Order of two Bloch levels at S in a rectangular lattice with plane group p2mm

A particle in the infinite continuum has H = −∇² + V, with

V = −0.4 C₁ − 0.4 C₂
C₁ = cos x
C₂ = cos x cos y

The coordinates are the phases bᵢ·r of the cell's reciprocal basis, so ∇² = ∂x² + 1.5∂y², with energies in units of ħ²b₁²/2m. Reciprocal vectors G = (h, j) have integer entries, and |G|² = h² + 1.5j².

At Bloch vector k = (1/2, 1/2), sector A is odd under (x, y) → (−x, −y) and (x, −y). Sector B is odd under (−x, y) and (x, −y). Bound their lowest levels, E_A and E_B, and Δ = E_B − E_A.

Bounds are rounded outwards (lower ones down, upper ones up). Percentages, and bounds on Δ for this V, come from the printed numbers.

Term by term, V ≥ v = −(0.4×1 + 0.4×1) = −0.8.

Sector A has symmetrized waves of kinetic energy 0.625, 2.625, 3.625, …, of which six are needed.

function | kinetic energy t | mean square
f₁ = cos(x/2) sin(y/2) | 0.625 | 1/4
f₂ = cos(3x/2) sin(y/2) | 2.625 | 1/4
f₃ = cos(x/2) sin(3y/2) | 3.625 | 1/4
f₄ = cos(3x/2) sin(3y/2) | 5.625 | 1/4
f₅ = cos(5x/2) sin(y/2) | 6.625 | 1/4
f₆ = cos(5x/2) sin(3y/2) | 9.625 | 1/4

C₁f₁ = (1/2) f₁ + (1/2) f₂
C₂f₁ = −(1/4) f₁ − (1/4) f₂ + (1/4) f₃ + (1/4) f₄
Vf₁ = −0.1 f₁ − 0.1 f₂ − 0.1 f₃ − 0.1 f₄
C₁f₂ = (1/2) f₁ + (1/2) f₅
C₂f₂ = −(1/4) f₁ + (1/4) f₃ − (1/4) f₅ + (1/4) f₆
Vf₂ = −0.1 f₁ − 0.1 f₃ − 0.1 f₅ − 0.1 f₆

So f₁ has energy θ = 0.625 − 0.1 = 0.525, and squared couplings (after normalization) w₂ = 0.1² = 0.01, w₃ = 0.1² = 0.01 and w₄ = 0.1² = 0.01. Orthogonal to f₁ and f₂, H ≥ t + v ≥ 3.625 − 0.8 = 2.825. So E = 0.5131 is a lower bound if the Schur complement of H − E on f₁ and f₂ is nonnegative. Each other function lowers that by at most the product of its couplings over t + v − E, which leaves 1/4 × [[a, b], [b, c]], with
a = 0.0119 − 0.01/2.3119 − 0.01/4.3119 ≥ 0.00525
c = 2.1119 − 0.01/2.3119 − 0.01/5.3119 − 0.01/8.3119 ≥ 2.10448
|b| = |−0.1 − 0.01/2.3119| ≤ 0.10433
As a > 0 and ac ≥ b², E_A ≥ 0.5131. From above, f₁ + u f₂ has energy (0.525 − 0.2 u + 2.625 u²)/(1 + u²), and u = 0.048 gives E_A ≤ 0.5203.

Sector B starts at t = 0.625, 2.625, 3.625, …, of which six are needed.

function | t | mean square
g₁ = sin(x/2) sin(y/2) | 0.625 | 1/4
g₂ = sin(3x/2) sin(y/2) | 2.625 | 1/4
g₃ = sin(x/2) sin(3y/2) | 3.625 | 1/4
g₄ = sin(3x/2) sin(3y/2) | 5.625 | 1/4
g₅ = sin(5x/2) sin(y/2) | 6.625 | 1/4
g₆ = sin(5x/2) sin(3y/2) | 9.625 | 1/4

C₁g₁ = −(1/2) g₁ + (1/2) g₂
C₂g₁ = (1/4) g₁ − (1/4) g₂ − (1/4) g₃ + (1/4) g₄
Vg₁ = 0.1 g₁ − 0.1 g₂ + 0.1 g₃ − 0.1 g₄
C₁g₂ = (1/2) g₁ + (1/2) g₅
C₂g₂ = −(1/4) g₁ + (1/4) g₃ − (1/4) g₅ + (1/4) g₆
Vg₂ = −0.1 g₁ − 0.1 g₃ − 0.1 g₅ − 0.1 g₆

Here θ = 0.625 + 0.1 = 0.725, and w₂ = 0.1² = 0.01, w₃ = 0.1² = 0.01 and w₄ = 0.1² = 0.01. Keeping g₁ and g₂, with E = 0.713 below 3.625 − 0.8:
a = 0.012 − 0.01/2.112 − 0.01/4.112 ≥ 0.00483
c = 1.912 − 0.01/2.112 − 0.01/5.112 − 0.01/8.112 ≥ 1.90407
|b| = |−0.1 + 0.01/2.112| ≤ 0.09527
As a > 0 and ac ≥ b², E_B ≥ 0.713. From above, g₁ + u g₂ has energy (0.725 − 0.2 u + 2.625 u²)/(1 + u²), and u = 0.052 gives E_B ≤ 0.7198.

So far 0.1927 ≤ Δ ≤ 0.2067, which already puts A lower. Now let P project on a sector's n functions of least kinetic energy, listed above or not. Ritz's upper bound ignores the rest. Schur's lower bound keeps the couplings to them, but lowers V to −0.8 among them. Aronszajn's lowers W = V + 0.8 ≥ 0 to WP(PWP)⁻¹PW, and also bounds the second level, which Temple's inequality needs.

sector | n | Ritz (upper) | Schur | Aronszajn | Temple | (upper − best lower)/splitting | time
A | 1 | 0.525 | 0.510 | 0.511 | 0.502 | 7.0% | 3 ms
A | 3 | 0.5165 | 0.5138 | 0.5138 | 0.5109 | 1.3% | 3 ms
A | 7 | 0.5142116 | 0.5142096 | 0.5142096 | 0.5142017 | 0.0010% | 3 ms
B | 1 | 0.725 | 0.708 | 0.709 | 0.698 | 8.0% | 3 ms
B | 3 | 0.7169 | 0.7147 | 0.7147 | 0.7122 | 1.1% | 3 ms
B | 7 | 0.7150517 | 0.7150506 | 0.7150506 | 0.7150457 | 0.00055% | 3 ms

Hence 0.2008390 ≤ Δ ≤ 0.2008421, and A is lower. Among all the levels at this k (uncertified), E_A is band 2 and E_B is band 3.

First-order perturbation theory gives Δ = 0.2. Second order gives 0.525 − 0.01/2 − 0.01/3 − 0.01/5 ≈ 0.51467 for A, which is provably too high, by about 0.23% of |Δ|. For B it gives 0.725 − 0.01/2 − 0.01/3 − 0.01/5 ≈ 0.71467, which is provably too low, by about 0.19% of |Δ|.

With λV in place of V, second order predicts Δ ≈ 0.2 λ.

λ | predicted | certified Δ
−1 | −0.200 | [−0.201, −0.200]
0.25 | 0.0500 | [0.0500, 0.0501]
0.5 | 0.100 | [0.100, 0.101]
1 | 0.200 | [0.200, 0.201]
2 | 0.400 | [0.406, 0.407]
4 | 0.800 | [0.851, 0.852]